A Delsarte–Yudin test of the cross-polytope in 7 dimensions as a ground state of 1/r⁴ on S⁶

N = 14 classical particles lie on the unit sphere in ℝ⁷, and r is the chord between two. The energy E sums 1/r⁴ over all 91 pairs, and E₀ is its minimum. The candidate is the vectors in ℝ⁷ with 1 entry ±1 and any others 0, normalized.

The bounds from lower degrees are rounded down.

A vector that shares j nonzero positions with a given one, i of them with the opposite sign, can be chosen in C(1, j) C(j, i) C(6, 1 − j) 2^(1 − j) ways, and the inner product is j − 2i.

With t = x·y = 1 − r²/2, a pair has f(t) = 1/(2 − 2t)². The zonal polynomials of S⁶ are P₁ = t, P₂ = (7t² − 1)/6, P₃ = (3t³ − t)/2, P₄ = (33t⁴ − 18t² + 1)/16, … Decimals are calculated from unrounded values, and then rounded.
t | partners n | f | P₂ | P₃ | P₄
−1 | 1 | 1/16 | 1 | −1 | 1
0 | 12 | 1/4 | −1/6 | 0 | 1/16
So E/N = ½ Σ n f = 49/32. The candidate's structure factors S_k = 1 + Σ n P_k are S₁ = 0, S₂ = 0, S₃ = 0, S₄ = 11/4, so it's a 3-design. Any configuration's S_k are sums of squares, and for h = Σ c_k P_k,
2E/N = 14c₀ − h(1) + Σ n (f − h) + Σ_(k≥1) c_k S_k.
A bound needs h ≤ f and c₁, c₂, … ≥ 0.

Equality needs h to touch f at each of the candidate's values of t, tangentially except at −1. That takes degree 2, which the design's strength covers. The divided differences of f at −1, 0, 0 are
order 0: 1/16, 1/4, 1/4
order 1: 3/16, 1/2
order 2: 5/16
Newton's products expand as
t + 1 = 1 + P₁
(t + 1)t = 1/7 + P₁ + (6/7) P₂
So h = 33/112 + (1/2) P₁ + (15/56) P₂. The slack f − h = (1/16)(t + 1)t²(7 − 5t)/(1 − t)² is nonnegative on [−1, 1).

Hence E₀/N ≥ (14c₀ − h(1))/2 = (14 × 33/112 − 17/16)/2. Both slack sums vanish exactly on the candidate, so it is a ground state, and E₀/N = 1.53125 exactly. Newton's products have no negative coefficient on P₁, P₂, …, so the proof works for every f with nonnegative derivatives: the candidate is universally optimal in Cohn and Kumar's sense.

Lower degrees give 1.40 (degree 1, contacts at −0.077).